At which order in the interaction does each density-matrix bound fail? 6-aminofulvene (C₆H₇N), (6e, 6o)

The model geometry is C1, with these bond lengths in Å: C1–C2 1.35; C1–C5 1.45; C2–C3 1.44; C3–C4 1.35; C4–C5 1.45; C5–C6 1.36; C6–N 1.35; C1–H1 1.08; C2–H2 1.08; C3–H3 1.08; C4–H4 1.07; C6–H5 1.08; N–H6 1.01; N–H7 1.00. Angles: C4–C5–C1 106°, C6–C5–C1 129°, C2–C1–C5 108°, N–C6–C5 125°, H1–C1–C5 125°, H4–C4–C5 124°, H5–C6–C5 120°, H2–C2–C1 127°, H3–C3–C4 127°, H6–N–C6 118°, H7–N–C6 121°. Dihedrals: C4–C5–C1–C2 0°, C6–C5–C1–C2 180°, C3–C4–C5–C1 0°, N–C6–C5–C1 −3°, H1–C1–C5–C4 180°, H4–C4–C5–C1 180°, H5–C6–C5–C1 180°, H2–C2–C1–C5 180°, H3–C3–C4–C5 180°, H6–N–C6–C5 9°, H7–N–C6–C5 168°. H is the Coulomb Hamiltonian of 6 electrons in the 6 active orbitals of a singlet CASSCF/6-31G solution, with 22 inner orbitals kept full. The orbitals listed are the canonical Hartree–Fock orbitals of this H. This finite model is defined by its integrals in double precision, and its lower bounds say nothing about the continuum.

Orbitals (main atomic weights):
1: σ(C6–N); N 2p 39%, C6 2s 22%, C6 2p 22%
2: σ(C6–H5); C6 2p 48%, H5 1s 35%
3: π(C5–C6); C5 2p 47%, C6 2p 39%
4: π*(C5–C6, C6–N); C6 2p 56%, C5 2p 25%
5: σ*(C6–H5); H5 1s 52%, C6 2s 22%
6: σ*(C6–N); C6 2p 42%, N 2p 25%, N 2s 15%

The determinant Φ with occupations |222000⟩ lies at −285.5739 hartree. E is H's lowest singlet eigenvalue, in millihartree (mEh) from there, and −E will be called the correlation energy. Now let F be Φ's Fock operator and H(λ) = F + λ(H − F), with integrals again in double precision. E(λ) is its lowest singlet eigenvalue minus ⟨Φ|H(λ)|Φ⟩. How do the lower bounds on E(λ)/λ² depend on λ?

Energy bounds are rounded outwards (lower ones down, upper ones up). The gaps and percentages that follow come from the printed numbers.

⟨H⟩ is linear in the one- and two-electron density matrices (the moments), so its minimum under conditions that every state obeys is a lower bound, here certified in interval arithmetic. The minimizing moments are called the optimum. With annihilators a, occupations n = a†a and their total N, ⟨B†B⟩ ≥ 0 for any linear combination B of monomials aa (D), a†a† (Q) or a†a (G). For aaa (T1) or a†aa (T2), the three-electron terms cancel in ⟨B†B + BB†⟩ ≥ 0. The moments are spin-invariant, and obey the sum rules ⟨X(N − 6)⟩ = ⟨XS_z⟩ = 0 for X = 1 or a†a.

The orbital energies are −908, −665, −373, 224, 665, 801 mEh. As λ → 0, E/λ² tends to the MP2 energy. In it, moving electrons i,j → a,b gives −c(x² + y² − xy)/Δ, with the repulsion integrals x = (i,a|j,b) and y = (i,b|j,a), the rise Δ in orbital energies, and c = 1, 2 or 4 orderings of the indices. The largest terms are:
3,3 → 4,4: (3,4|3,4) = 115, so −115²/1194 = −11.1
2,2 → 5,5: (2,5|2,5) = 130, so −130²/2660 = −6.4
1,1 → 6,6: (1,6|1,6) = 121, so −121²/3418 = −4.3
1,2 → 6,6: (1,6|2,6) = 68, so −2×68²/3175 = −2.9
1,2 → 5,5: (1,5|2,5) = −59, so −2×59²/2903 = −2.4
2,3 → 4,5: (2,4|3,5) = 11 and (2,5|3,4) = 35, so −4×(11² + 35² − 11×35)/1927 = −2.0
1,3 → 4,6: (1,4|3,6) = 12 and (1,6|3,4) = 37, so −4×(12² + 37² − 12×37)/2306 = −1.9
From unrounded integrals, all terms add up to −40.88 (uncertified).

Bounds on E/λ², from above by the numerically exact full-CI state Ψ, with each gap as a share of that correlation energy. Pauli caps each spin orbital at one electron, and – was not solved.
λ | weight of Φ | upper | D+Pauli | DQ | DG | DQG | DQG+T1 | DQG+T1+T2
1/32 | 0.99998 | −41.227 | −23772 (57561%) | −140.0 (240%) | −45.33 (10%) | −43.66 (5.9%) | −41.479 (0.61%) | –
1/16 | 0.99992 | −41.587 | −12002 (28760%) | −140.9 (239%) | −45.74 (10%) | −44.06 (5.9%) | −41.837 (0.60%) | –
1/8 | 0.9997 | −42.3319 | −6119 (14355%) | −142.7 (237%) | −46.59 (10%) | −44.88 (6.0%) | −42.580 (0.59%) | −42.3322 (0.00071%)
1/4 | 0.9985 | −43.9319 | −3182 (7143%) | −146.5 (233%) | −48.43 (10%) | −46.66 (6.2%) | −44.187 (0.58%) | −43.9331 (0.0027%)
1/2 | 0.9928 | −47.6648 | −1726 (3521%) | −155.4 (226%) | −52.72 (11%) | −50.85 (6.7%) | −47.981 (0.66%) | −47.6731 (0.017%)
1 | 0.953 | −58.4642 | −1031 (1663%) | −181.1 (210%) | −65.19 (12%) | −63.10 (7.9%) | −59.164 (1.2%) | −58.5402 (0.13%)
2 | 0.373 | −117.731 | −731 (521%) | −407 (246%) | −129.93 (10%) | −125.44 (6.5%) | −119.442 (1.5%) | −118.063 (0.28%)
−1/2 | 0.9961 | −36.1386 | −2146 (5838%) | −127.6 (253%) | −39.58 (9.5%) | −38.134 (5.5%) | −36.478 (0.94%) | −36.1409 (0.0064%)
−1 | 0.987 | −32.6145 | −1199 (3576%) | −118.8 (264%) | −35.67 (9.4%) | −34.431 (5.6%) | −33.066 (1.4%) | −32.6242 (0.030%)
seconds at λ = 1 | – | – | 0.04 | 0.04 | 0.07 | 0.08 | 0.2 | 1.1

If a gap in E goes as λᵖ, then doubling λ multiplies the gap in E/λ² by 2ᵖ⁻².
conditions | λ | p
D+Pauli | 1/32 to 1/16 | 2 + log₂(11960.413/23730.773) = 1.0
DQ | 1/32 to 1/16 | 2 + log₂(99.313/98.773) = 2.0
DG | 1/32 to 1/16 | 2 + log₂(4.153/4.103) = 2.0
DQG | 1/32 to 1/16 | 2 + log₂(2.473/2.433) = 2.0
DQG+T1 | 1/32 to 1/16 | 2 + log₂(0.250/0.252) = 2.0
DQG+T1+T2 | 1/2 to 1 | 2 + log₂(0.0760/0.0083) = 5.2
To judge by these couplings: D+Pauli fails already at first order; DQ, DG, DQG and DQG+T1 get the second-order (MP2) term wrong; DQG+T1+T2 has an error that falls much faster than λ².

An eigenvalue is the least value of a condition's mean square over B with coefficients of norm 1. These are uncertified, like the moments below (– if above −10⁻⁵).
λ | 1/8 | 1/4 | 1/2 | 1 | 2 | −1/2 | −1
G at the DQ optimum | −0.0070 | −0.029 | −0.12 | −0.51 | −2.0 | −0.080 | −0.24
T1 at the DQG optimum | −0.00003 | −0.00012 | −0.00056 | −0.0034 | −0.037 | −0.00037 | −0.00099
T2 at the DQG optimum | −0.00004 | −0.00018 | −0.00078 | −0.0050 | −0.059 | −0.00052 | −0.0017

At λ = 1/4, the DQ optimum violates G, for example on orbital 3 [π(C5–C6)]. For B = a†₃↑a₃↓, B†B = (1−n₃↑)n₃↓ = n₃↓ − n₃↑n₃↓ has the mean 0.0001 in Ψ, but −0.0008 in that optimum.

At λ = 1/4, the DQG optimum violates T1, for example on orbitals 1 [σ(C6–N)], 3 [π(C5–C6)] and 4 [π*(C5–C6, C6–N)]. For B = a₄↑a₃↑a₁↑ (braces are anticommutators), {B†, B} = n₁↑n₃↑n₄↑ + (1−n₁↑)(1−n₃↑)(1−n₄↑) = 1 − n₁↑ − n₃↑ − n₄↑ + n₁↑n₃↑ + n₁↑n₄↑ + n₃↑n₄↑ has the mean 0.00001 in Ψ, but −0.00003 in that optimum.

At λ = 1/4, the DQG optimum violates T2, for example on orbitals 1 [σ(C6–N)], 2 [σ(C6–H5)], 5 [σ*(C6–H5)] and 6 [σ*(C6–N)]. Take B₁ = a†₆↓a₅↑a₂↑ and B₂ = a†₂↓a₂↑a₁↑.
rounded mean of | Ψ | DQG
{B₁†, B₁} = n₂↑n₅↑(1−n₆↓) + (1−n₂↑)(1−n₅↑)n₆↓ = n₆↓ + n₂↑n₅↑ − n₂↑n₆↓ − n₅↑n₆↓ | 0.000159 | 0.000129
{B₂†, B₂} = n₁↑n₂↑(1−n₂↓) + (1−n₁↑)(1−n₂↑)n₂↓ | 0.000066 | 0.000010
{B₁†, B₂} = −[n₂↑ + (1−n₂↑)]a†₂↓a†₅↑a₆↓a₁↑ = −a†₂↓a†₅↑a₆↓a₁↑ | −0.000049 | −0.000077
In the last column the cross term's size exceeds the Cauchy–Schwarz limit √(0.000129×0.000010) = 0.000036. For B = B₁ + 2B₂, ⟨B†B + BB†⟩ = 0.000129 + 4×0.000010 − 4×0.000077 = −0.000139, against 0.000227 in Ψ.

At λ = 2, the DQ optimum violates G, for example on orbitals 1 [σ(C6–N)] and 2 [σ(C6–H5)]. Take B₁ = a†₁↑a₂↑ and B₂ = a†₁↓a₂↓.
rounded mean of | Ψ | DQ
B₁†B₁ = (1−n₁↑)n₂↑ = n₂↑ − n₁↑n₂↑ | 0.092 | −0.081
B₂†B₂ = (1−n₁↓)n₂↓ = n₂↓ − n₁↓n₂↓ | 0.092 | −0.081
B₁†B₂ = a†₂↑a₁↑a†₁↓a₂↓ = −a†₁↓a†₂↑a₂↓a₁↑ | 0.023 | −0.287
The last column's −0.081 for B₁ is already impossible, and the cross term makes it worse. For B = B₁ + B₂, ⟨B†B⟩ = −0.081 − 0.081 − 2×0.287 = −0.736, against 0.230 in Ψ.

At λ = −1, the DG optimum violates Q, for example on orbitals 1 [σ(C6–N)], 3 [π(C5–C6)] and 4 [π*(C5–C6, C6–N)]. Take B₁ = a†₄↑a†₄↓, B₂ = a†₃↑a†₃↓ and B₃ = a†₁↑a†₁↓.
rounded mean of | Ψ | DG
B₁†B₁ = (1−n₄↑)(1−n₄↓) = 1 − n₄↑ − n₄↓ + n₄↑n₄↓ | 0.9919 | 0.9920
B₂†B₂ = (1−n₃↑)(1−n₃↓) = 1 − n₃↑ − n₃↓ + n₃↑n₃↓ | 0.0051 | 0.0057
B₃†B₃ = (1−n₁↑)(1−n₁↓) = 1 − n₁↑ − n₁↓ + n₁↑n₁↓ | 0.0014 | 0.0015
B₁†B₂ = a₄↓a₄↑a†₃↑a†₃↓ = a†₃↑a†₃↓a₄↓a₄↑ | 0.0708 | 0.0737
B₁†B₃ = a₄↓a₄↑a†₁↑a†₁↓ = a†₁↑a†₁↓a₄↓a₄↑ | 0.0109 | 0.0245
B₂†B₃ = a₃↓a₃↑a†₁↑a†₁↓ = a†₁↑a†₁↓a₃↓a₃↑ | 0.0010 | −0.0009
For B = B₁ − 8B₂ − 7B₃, the last column gives ⟨B†B⟩ = 0.9920 + 64×0.0057 + 49×0.0015 − 16×0.0737 − 14×0.0245 − 112×0.0009 = −0.1927, against 0.2135 in Ψ.

The DQ gap is 18 times the DG gap with repulsion (λ = 1), and 28 times it with attraction (λ = −1).